Ten impenetrable particles of unequal masses

Point particles of masses 1, 1, 4, 4, 1, 1, 4, 1, 3 and 3 keep that order in a hard box of length 1. H = −Σ(1/mᵢ)∂ᵢ², and ψ vanishes at every contact, so this is a billiard in a 10-simplex. Bound its ground energy E, in units of π².

Bounds are rounded outwards (lower ones down, upper ones up). Percentages come from the printed bounds.

Equal masses m are free fermions with E = 385/m, and adding mass lowers E, so 385/4 ≤ E ≤ 385.

Let s₀, …, s₁₀ be the gaps. Their product φ is positive, and its local energy Hφ/φ, whose minimum is a lower bound (Barta), is 2/(s₀s₁) + 2/(s₁s₂) + 1/(2s₂s₃) + 1/(2s₃s₄) + 2/(s₄s₅) + 2/(s₅s₆) + 1/(2s₆s₇) + 2/(s₇s₈) + 2/(3s₈s₉) + 2/(3s₉s₁₀). Apply AM–GM with the weights (8, 6, 3, 3, 7, 7, 2, 8, 3, 6)/53. The resulting monomial is least at s = (8, 14, 9, 6, 10, 14, 9, 10, 11, 9, 6)/106, so π²E ≥ 8×53³/(6¹⁸·7¹⁴·8²⁶·9³⁰·10²⁰·11¹¹·12⁶·14²⁸·18⁶)^(1/53), or E ≥ 140.4.

Dropping the kinetic energy of every (k + 1)-th particle turns it into a wall that may stand anywhere. A block between walls costs e/length², and by Hölder the blocks together cost at least (Σ∛e)³. Unequal blocks are triangles and tetrahedra, certified by finite elements. Their e and all cube roots are rounded down.

k | frozen particles | blocks' masses and e | cost
1 | 1, 3, 5, 7, 9 | (1) 1; (4) 1/4; (1) 1; (1) 1; (3) 1/3 | (1 + 0.629 + 1 + 1 + 0.693)³ ≥ 80.73
1 | 2, 4, 6, 8, 10 | (1) 1; (4) 1/4; (1) 1; (4) 1/4; (3) 1/3 | (1 + 0.629 + 1 + 0.629 + 0.693)³ ≥ 61.67
2 | 1, 4, 7, 10 | (1, 4) 2.812; (1, 1) 5; (1, 3) 3.111 | (1.411 + 1.709 + 1.459)³ ≥ 96.00
2 | 2, 5, 8 | (1) 1; (4, 4) 5/4; (1, 4) 2.812; (3, 3) 5/3 | (1 + 1.077 + 1.411 + 1.185)³ ≥ 102.0
2 | 3, 6, 9 | (1, 1) 5; (4, 1) 2.812; (4, 1) 2.812; (3) 1/3 | (1.709 + 1.411 + 1.411 + 0.693)³ ≥ 142.5
3 | 1, 5, 9 | (1, 4, 4) 6.327; (1, 4, 1) 10.34; (3) 1/3 | (1.849 + 2.178 + 0.693)³ ≥ 105.1
3 | 2, 6, 10 | (1) 1; (4, 4, 1) 6.327; (4, 1, 3) 6.515 | (1 + 1.849 + 1.867)³ ≥ 104.8
3 | 3, 7 | (1, 1) 5; (4, 1, 1) 9.474; (1, 3, 3) 7.330 | (1.709 + 2.115 + 1.942)³ ≥ 191.7
3 | 4, 8 | (1, 1, 4) 9.474; (1, 1, 4) 9.474; (3, 3) 5/3 | (2.115 + 2.115 + 1.185)³ ≥ 158.7

Each particle moves in k of its k + 1 rows, so E ≥ 80.73 + 61.67 ≥ 142.4, E ≥ (96.00 + 102.0 + 142.5)/2 ≥ 170.2 and E ≥ (105.1 + 104.8 + 191.7 + 158.7)/3 ≥ 186.7. From above, try Πsᵃ, with a power a for each gap.

gap | adjacent Σ1/m | a | Σ(1/m)/(2a − 1) | mean s
s₀ | 1 | 3/2 | 1/2 | 4/43 = 0.093
s₁ | 1 + 1 = 2 | 7/4 | 4/5 | 4.5/43 = 0.105
s₂ | 1 + 1/4 = 5/4 | 3/2 | 5/8 | 4/43 = 0.093
s₃ | 1/4 + 1/4 = 1/2 | 5/4 | 1/3 | 3.5/43 = 0.081
s₄ | 1/4 + 1 = 5/4 | 3/2 | 5/8 | 4/43 = 0.093
s₅ | 1 + 1 = 2 | 7/4 | 4/5 | 4.5/43 = 0.105
s₆ | 1 + 1/4 = 5/4 | 3/2 | 5/8 | 4/43 = 0.093
s₇ | 1/4 + 1 = 5/4 | 3/2 | 5/8 | 4/43 = 0.093
s₈ | 1 + 1/3 = 4/3 | 3/2 | 2/3 | 4/43 = 0.093
s₉ | 1/3 + 1/3 = 2/3 | 5/4 | 4/9 | 3.5/43 = 0.081
s₁₀ | 1/3 | 1 | 1/3 | 3/43 = 0.070

With Σ(2a + 1) = 43 and the fourth column's sum, Dirichlet's integral gives π²E ≤ 42×41×(287/45)/4. A polynomial factor improves on it:

degree | terms | E ≤ | excess over 191.7 | time
0 | 1 | 278.2 | 45% | 8 ms
1 | 11 | 274.4 | 43% | 9 ms
2 | 66 | 253.1 | 32% | 20 ms
3 | 286 | 247.3 | 29% | 0.2 s

So 191.7 ≤ E ≤ 247.3, where the lower bound is the cost of freezing particles 3 and 7, since each row is a bound by itself. The last trial state has the mean gaps (0.088, 0.110, 0.095, 0.072, 0.096, 0.112, 0.096, 0.095, 0.096, 0.077, 0.063).